A sum of squares for eight Majorana fermions with eight couplings

The γᵢ are Hermitian, with γᵢγⱼ + γⱼγᵢ = 2δᵢⱼ, and act on 16 states, of both fermion parities. A string is a Hermitian product such as iγ₁γ₂, and squares to 1. Enclose the lowest eigenvalue E₀ of
  (a) H = −2iγ₁γ₅ − 4iγ₄γ₇ + 2γ₁γ₂γ₆γ₈ − γ₁γ₃γ₅γ₆ − γ₁γ₄γ₅γ₈ − 4γ₂γ₃γ₅γ₆ + γ₃γ₄γ₆γ₇ − 4γ₃γ₆γ₇γ₈
  (b) H = 4iγ₁γ₅ − 4iγ₄γ₇ − 2γ₁γ₂γ₆γ₈ + 2γ₁γ₃γ₅γ₆ + 2γ₁γ₄γ₅γ₈ − γ₂γ₃γ₅γ₆ − 3γ₃γ₄γ₆γ₇ − 3γ₃γ₆γ₇γ₈

Bounds are rounded outwards (lower ones down, upper ones up). Unless stated otherwise, percentages come from the rounded numbers as printed.

(a) Giving each term its own lowest eigenvalue, E₀ ≥ −19. The aim is to write the energy as a constant plus squares A†A, whose means cannot be negative. Take
  A₁ = 1 − 6γ₁γ₄γ₅γ₈ − 4iγ₁γ₅γ₇γ₈ − 4γ₁γ₃γ₄γ₅γ₆γ₇ + γ₁γ₃γ₅γ₆γ₇γ₈
    A₁†A₁ = 70 − 12γ₁γ₄γ₅γ₈ − 48iγ₄γ₇ − 48γ₃γ₆γ₇γ₈ + 12γ₃γ₄γ₆γ₇ − 8iγ₃γ₆
  A₂ = 8 − 3iγ₁γ₅ − 2γ₁γ₃γ₅γ₆ − 8γ₂γ₃γ₅γ₆
    A₂² = 141 − 48iγ₁γ₅ − 32γ₁γ₃γ₅γ₆ − 128γ₂γ₃γ₅γ₆ + 12iγ₃γ₆
  A₃ = 2 − 6iγ₁γ₅ − γ₁γ₃γ₅γ₆ − 6iγ₂γ₅γ₆γ₈
    A₃†A₃ = 77 − 24iγ₁γ₅ − 4γ₁γ₃γ₅γ₆ + 12iγ₃γ₆ + 72γ₁γ₂γ₆γ₈
Let W = 3A₁†A₁ + A₂² + A₃†A₃, and compare it with the energy term by term:
operator | coefficient in W | in 36H
iγ₁γ₅ | −48 − 24 = −72 | −72
iγ₄γ₇ | 3·(−48) = −144 | −144
γ₁γ₂γ₆γ₈ | 72 | 72
γ₁γ₃γ₅γ₆ | −32 − 4 = −36 | −36
γ₁γ₄γ₅γ₈ | 3·(−12) = −36 | −36
γ₂γ₃γ₅γ₆ | −128 | −144
γ₃γ₄γ₆γ₇ | 3·12 = 36 | 36
γ₃γ₆γ₇γ₈ | 3·(−48) = −144 | −144
iγ₃γ₆ | 3·(−8) + 12 + 12 = 0 | 0
1 | 3·70 + 141 + 77 = 428 | 0
So 36H = W − 428 − 16γ₂γ₃γ₅γ₆. As ⟨W⟩ ≥ 0 and no string's mean exceeds 1 in size, E₀ ≥ (−428 − 16)/36 = −37/3 ≥ −12.3334.

For an upper bound, start from the uniform mixture with γ₂γ₃γ₅γ₆ = iγ₄γ₇ = 1, γ₁γ₂γ₆γ₈ = −1. With c = cos θ and s = sin θ, U = exp(iθG/2) has U†PU = cP + i·sPG if P anticommutes with G. Apply U in turn for
  G = γ₃γ₄γ₆γ₈, c₁ = 21/29, s₁ = 20/29
  G = γ₂γ₅γ₆γ₈, c₂ = 24/25, s₂ = −7/25
Only products of the fixed strings have nonzero means in the starting state, so ⟨iγ₁γ₅⟩ = −s₂ = 7/25, ⟨iγ₄γ₇⟩ = c₁ = 21/29, ⟨γ₁γ₂γ₆γ₈⟩ = −c₂ = −24/25, ⟨γ₁γ₃γ₅γ₆⟩ = ⟨γ₁γ₄γ₅γ₈⟩ = ⟨γ₃γ₄γ₆γ₇⟩ = 0, ⟨γ₂γ₃γ₅γ₆⟩ = c₂ = 24/25, ⟨γ₃γ₆γ₇γ₈⟩ = s₁ = 20/29. This gives ⟨H⟩ = −2·(7/25) − 4·(21/29) + 2·(−24/25) − 4·(24/25) − 4·(20/29) = −8682/725 ≤ −11.9751.

Hence −12.3334 ≤ E₀ ≤ −11.9751, a gap of 3.0% of the trial energy's depth below the spectrum's mean (at 0). Numerically (uncertified) E₀ ≈ −12.1886, so the upper bound has 60% of the slack. Of the unrounded lower bound's slack in the ground state, in shares rounded to add up, the squares in turn hold 39%, 31%, 11%, and the leftover terms 19%.

(b) Term by term, E₀ ≥ −21. Take
  A₁ = 10 + 9iγ₁γ₅ − 4γ₁γ₂γ₆γ₈ − 2γ₂γ₃γ₅γ₆
    A₁² = 201 + 180iγ₁γ₅ − 80γ₁γ₂γ₆γ₈ − 40γ₂γ₃γ₅γ₆ − 16γ₁γ₃γ₅γ₈
  A₂ = 2 + 8γ₁γ₄γ₅γ₈ + 4iγ₁γ₅γ₇γ₈ + 3γ₁γ₃γ₄γ₅γ₆γ₇ + 3γ₁γ₃γ₅γ₆γ₇γ₈
    A₂†A₂ = 102 + 32γ₁γ₄γ₅γ₈ − 64iγ₄γ₇ − 48γ₃γ₆γ₇γ₈ − 48γ₃γ₄γ₆γ₇ + 24iγ₃γ₆
  A₃ = 8 + 5γ₁γ₃γ₅γ₆ − 3iγ₃γ₆ + γ₁γ₃γ₅γ₈
    A₃² = 99 + 80γ₁γ₃γ₅γ₆ − 48iγ₃γ₆ + 16γ₁γ₃γ₅γ₈ − 30iγ₁γ₅
Let W = 2A₁² + 5A₂†A₂ + 2A₃²:
operator | in W | in 80H
iγ₁γ₅ | 2·180 + 2·(−30) = 300 | 320
iγ₄γ₇ | 5·(−64) = −320 | −320
γ₁γ₂γ₆γ₈ | 2·(−80) = −160 | −160
γ₁γ₃γ₅γ₆ | 2·80 = 160 | 160
γ₁γ₄γ₅γ₈ | 5·32 = 160 | 160
γ₂γ₃γ₅γ₆ | 2·(−40) = −80 | −80
γ₃γ₄γ₆γ₇ | 5·(−48) = −240 | −240
γ₃γ₆γ₇γ₈ | 5·(−48) = −240 | −240
γ₁γ₃γ₅γ₈ | 2·(−16) + 2·16 = 0 | 0
iγ₃γ₆ | 5·24 + 2·(−48) = 24 | 0
1 | 2·201 + 5·102 + 2·99 = 1110 | 0
So 80H = W − 1110 + 20iγ₁γ₅ − 24iγ₃γ₆. Thus E₀ ≥ (−1110 − 20 − 24)/80 = −14.425.

For an upper bound, start from the uniform mixture with iγ₁γ₅ = −1, iγ₃γ₆ = iγ₄γ₇ = 1. Apply U in turn for
  G = iγ₄γ₈, c₁ = 12/13, s₁ = 5/13
  G = γ₂γ₅γ₆γ₈, c₂ = 24/25, s₂ = 7/25
  G = γ₁γ₅γ₇γ₈, c₃ = 24/25, s₃ = 7/25
Then ⟨iγ₁γ₅⟩ = −c₂ = −24/25, ⟨iγ₄γ₇⟩ = c₁c₃ = 288/325, ⟨γ₁γ₂γ₆γ₈⟩ = s₂ = 7/25, ⟨γ₁γ₃γ₅γ₆⟩ = −1, ⟨γ₁γ₄γ₅γ₈⟩ = −c₁s₃ = −84/325, ⟨γ₂γ₃γ₅γ₆⟩ = 0, ⟨γ₃γ₄γ₆γ₇⟩ = c₁c₂c₃ = 6912/8125, ⟨γ₃γ₆γ₇γ₈⟩ = s₁ = 5/13. This gives ⟨H⟩ = 4·(−24/25) − 4·(288/325) − 2·(7/25) + 2·(−1) + 2·(−84/325) − 3·(6912/8125) − 3·(5/13) ≤ −14.1675.

Hence −14.425 ≤ E₀ ≤ −14.1675, a gap of 1.8% of the trial energy's depth below the spectrum's mean (at 0). Numerically E₀ ≈ −14.2624, so the lower bound has 63% of the slack. The squares hold 34%, 26%, 22%, and the leftover terms 18%.